Where Temple's bound loses for ¹Σg⁺, ³Σu⁺ and ¹Σu⁺ in B₃¹³⁺ (line, R = 0.6 bohr)

Two electrons move in the continuum around fixed nuclei: B(1), B(2) and B(3) lie on a line in that order, with spacing R, where R = 0.6. In atomic units Ĥ = h₁ + h₂ + 1/r₁₂, with h = −∇²/2 − 5/r_B(1) − 5/r_B(2) − 5/r_B(3). Energies omit the nuclear repulsion, 2·25/0.6 + 25/1.2 ≈ 104.167. The point group is D∞h, of whose rotations about the z axis only multiples of 45° are used to sort the states. In each of the sectors ¹Σg⁺ (totally symmetric), ³Σu⁺ (transforming like z) and ¹Σu⁺, the levels are E₀ ≤ E₁ ≤ …, with each multiplet counted once. How is a trial function's residual spread over kinetic energy, and what does weighting it gain?

Bounds are rounded outwards (lower ones and ρ down, upper ones up), and gaps and percentages come from the printed numbers. Gaps, w and w·m are rounded up, and shares of ‖r‖² down.

Certified lower bounds on the levels of h include −29.929 (1σg), −25.037 (1σu), −21.720 (2σg) and −10.847 (2σu). Their sums bound the levels of Ĥ, as the repulsion is positive. Bazley's projection, 1/r₁₂ ≥ (Q r₁₂ Q)⁻¹ with Q spanned by the pairs of 37 orbitals, restores part of it:

sector | some low configurations without repulsion | Bazley's E₀ ≥ | Bazley's E₁ ≥
¹Σg⁺ | (1σg)² −59.858, 1σg 2σg −51.649, (1σu)² −50.074 | −57.439 | −49.681
³Σu⁺ | 1σg 1σu −54.966, 1σu 2σg −46.757, 1σg 2σu −40.776 | −53.593 | −45.629
¹Σu⁺ | 1σg 1σu −54.966, 1σu 2σg −46.757, 1σg 2σu −40.776 | −52.928 | −44.350

For a normalized ψ of K symmetrized correlated Gaussians, λ = ⟨Ĥ⟩ is an upper bound and r = (Ĥ − λ)ψ is the residual. If λ < ρ ≤ E₁, then (Ĥ − E₀)(Ĥ − ρ) ≥ 0, which gives Temple's E₀ ≥ λ − ‖r‖²/(ρ − λ). Even with half its kinetic energy, h is certified to stay above −45. So with T the electrons' kinetic energy and any s > 0, Ĥ + c ≥ (T + s)/2 for c = 90 + s/2. Dividing the product by Ĥ + c discounts the residual's short wavelengths, and gives the weighted bound E₀ ≥ λ − μ(ρ + c)/(ρ − λ) for a certified μ ≥ 2⟨r|(T + s)⁻¹|r⟩. Both norms are rounded up far enough to cover the rounding of λ.

Both norms come from m(t) = ⟨r|exp(−tT)|r⟩, in which kinetic energies above about 1/t are damped: ‖r‖² = m(0), and μ must be at least 2∫exp(−st)m(t)dt over t > 0. That integrand is convex, so trapezoids overestimate it, and any μ ≥ Σ w·m will do. The weight w is exp(−st) times the lengths of the intervals beside t, with 2/s for the unbounded one. Each sector's first table has m for several bases, and that sum for the largest, all rounded up. Its second compares some smaller bases' gaps with their error, estimated by the height δ of their λ above the best one.

¹Σg⁺ has ρ = −49.69, s = 20 and c = 100:

t | m, K = 16 | m, K = 64 | m, K = 256 | w | w·m
0 | 123 | 23.6 | 3.13 | 2.00×10⁻⁷ | 6.26×10⁻⁷
2×10⁻⁷ | not computed | not computed | 0.205 | 1.00×10⁻⁶ | 2.05×10⁻⁷
1×10⁻⁶ | not computed | not computed | 0.0639 | 4.80×10⁻⁶ | 3.07×10⁻⁷
5×10⁻⁶ | not computed | 3.67 | 0.0198 | 1.90×10⁻⁵ | 3.77×10⁻⁷
2×10⁻⁵ | not computed | 1.28 | 0.00749 | 9.50×10⁻⁵ | 7.12×10⁻⁷
0.0001 | 28.1 | 0.348 | 0.00271 | 0.000480 | 1.31×10⁻⁶
0.0005 | 8.66 | 0.0950 | 0.000944 | 0.00189 | 1.79×10⁻⁶
0.002 | 2.67 | 0.0281 | 0.000304 | 0.00913 | 2.78×10⁻⁶
0.01 | 0.464 | 0.00465 | 4.82×10⁻⁵ | 0.0393 | 1.90×10⁻⁶
0.05 | 0.0435 | 0.000348 | 3.16×10⁻⁶ | 0.0516 | 1.64×10⁻⁷

The sum is at most 1.02×10⁻⁵. With μ = 1.02×10⁻⁵ and λ = −57.2398104 the gap is 1.02×10⁻⁵·50.31/7.5498104 ≤ 0.0000680, against Temple's 3.13/7.5498104 ≤ 0.415. So E₀ ∈ [−57.2398784, −57.2398104].

K | λ | δ | ‖r‖² | μ | Temple gap/δ | weighted gap/δ
4 | −56.638 | 0.602 | 275 | 0.960 | 66 | 12
8 | −57.060 | 0.180 | 222 | 0.380 | 167 | 14
16 | −57.205 | 0.0348 | 123 | 0.0873 | 470 | 17
32 | −57.2350 | 0.00481 | 63.2 | 0.0125 | 1741 | 17
64 | −57.23940 | 0.000410 | 23.6 | 0.00112 | 7625 | 18

³Σu⁺ has ρ = −45.63, s = 20 and c = 100:

t | m, K = 16 | m, K = 64 | m, K = 256 | w | w·m
0 | 121 | 20.0 | 3.19 | 2.00×10⁻⁷ | 6.38×10⁻⁷
2×10⁻⁷ | not computed | not computed | 0.153 | 1.00×10⁻⁶ | 1.53×10⁻⁷
1×10⁻⁶ | not computed | not computed | 0.0402 | 4.80×10⁻⁶ | 1.93×10⁻⁷
5×10⁻⁶ | not computed | 2.01 | 0.0123 | 1.90×10⁻⁵ | 2.34×10⁻⁷
2×10⁻⁵ | 57.9 | 0.701 | 0.00556 | 9.50×10⁻⁵ | 5.29×10⁻⁷
0.0001 | 23.6 | 0.234 | 0.00224 | 0.000480 | 1.08×10⁻⁶
0.0005 | 6.77 | 0.0642 | 0.000766 | 0.00189 | 1.45×10⁻⁶
0.002 | 2.02 | 0.0178 | 0.000219 | 0.00913 | 2.00×10⁻⁶
0.01 | 0.358 | 0.00258 | 2.77×10⁻⁵ | 0.0393 | 1.09×10⁻⁶
0.05 | 0.0306 | 0.000236 | 1.84×10⁻⁶ | 0.0516 | 9.50×10⁻⁸

The sum is at most 7.47×10⁻⁶. With μ = 7.47×10⁻⁶ and λ = −53.5510563 the gap is 7.47×10⁻⁶·54.37/7.9210563 ≤ 0.0000513, against Temple's 3.19/7.9210563 ≤ 0.403. So E₀ ∈ [−53.5511076, −53.5510563].

K | λ | δ | ‖r‖² | μ | Temple gap/δ | weighted gap/δ
4 | −52.871 | 0.680 | 329 | 1.30 | 67 | 14
8 | −53.387 | 0.164 | 209 | 0.342 | 164 | 15
16 | −53.522 | 0.0291 | 121 | 0.0662 | 527 | 16
32 | −53.5478 | 0.00326 | 51.3 | 0.00826 | 1987 | 17
64 | −53.55080 | 0.000256 | 20.0 | 0.000715 | 9863 | 19

¹Σu⁺ has ρ = −44.35, s = 20 and c = 100:

t | m, K = 16 | m, K = 64 | m, K = 256 | w | w·m
0 | 111 | 20.8 | 3.12 | 2.00×10⁻⁷ | 6.24×10⁻⁷
2×10⁻⁷ | not computed | not computed | 0.135 | 1.00×10⁻⁶ | 1.35×10⁻⁷
1×10⁻⁶ | not computed | not computed | 0.0497 | 4.80×10⁻⁶ | 2.39×10⁻⁷
5×10⁻⁶ | not computed | 2.54 | 0.0181 | 1.90×10⁻⁵ | 3.44×10⁻⁷
2×10⁻⁵ | not computed | 1.05 | 0.00796 | 9.50×10⁻⁵ | 7.57×10⁻⁷
0.0001 | 19.9 | 0.351 | 0.00334 | 0.000480 | 1.61×10⁻⁶
0.0005 | 6.51 | 0.0912 | 0.00116 | 0.00189 | 2.20×10⁻⁶
0.002 | 2.37 | 0.0275 | 0.000355 | 0.00913 | 3.25×10⁻⁶
0.01 | 0.492 | 0.00430 | 4.70×10⁻⁵ | 0.0393 | 1.85×10⁻⁶
0.05 | 0.0383 | 0.000297 | 2.27×10⁻⁶ | 0.0516 | 1.18×10⁻⁷

The sum is at most 1.12×10⁻⁵. With μ = 1.12×10⁻⁵ and λ = −52.7442638 the gap is 1.12×10⁻⁵·55.65/8.3942638 ≤ 0.0000743, against Temple's 3.12/8.3942638 ≤ 0.372. So E₀ ∈ [−52.7443381, −52.7442638].

K | λ | δ | ‖r‖² | μ | Temple gap/δ | weighted gap/δ
4 | −52.117 | 0.627 | 340 | 1.24 | 70 | 14
8 | −52.584 | 0.160 | 236 | 0.338 | 179 | 14
16 | −52.711 | 0.0333 | 111 | 0.0761 | 399 | 15
32 | −52.7400 | 0.00426 | 55.8 | 0.0109 | 1561 | 17
64 | −52.74388 | 0.000384 | 20.8 | 0.00103 | 6453 | 18

At most 2.72 m(t) of ‖r‖² can lie at kinetic energies T < 1/t, so the rest lies higher. That share is shown for the largest basis, using a lower bound on its ‖r‖². The table also gives the factors by which the error and the two norms fall as K grows, and the enclosure's width relative to the ionization energy (the ion's ground energy, from a separate trial function, less this level's upper bound: −29.921 + 57.239 = 27.318 for ¹Σg⁺, −29.921 + 53.551 = 23.630 for ³Σu⁺, −29.921 + 52.744 = 22.823 for ¹Σu⁺).

sector | share of ‖r‖² | K | δ falls by | μ by | ‖r‖² by | width | seconds for the largest basis
¹Σg⁺ | 1 − 2.72·0.205/3.12 ≥ 82% at T > 5000000 | 16 → 64 | 85 | 78 | 5.2 | 0.00025% | 80
³Σu⁺ | 1 − 2.72·0.153/3.18 ≥ 86% at T > 5000000 | 16 → 64 | 114 | 93 | 6.1 | 0.00022% | 81
¹Σu⁺ | 1 − 2.72·0.135/3.11 ≥ 88% at T > 5000000 | 16 → 64 | 87 | 74 | 5.3 | 0.00033% | 78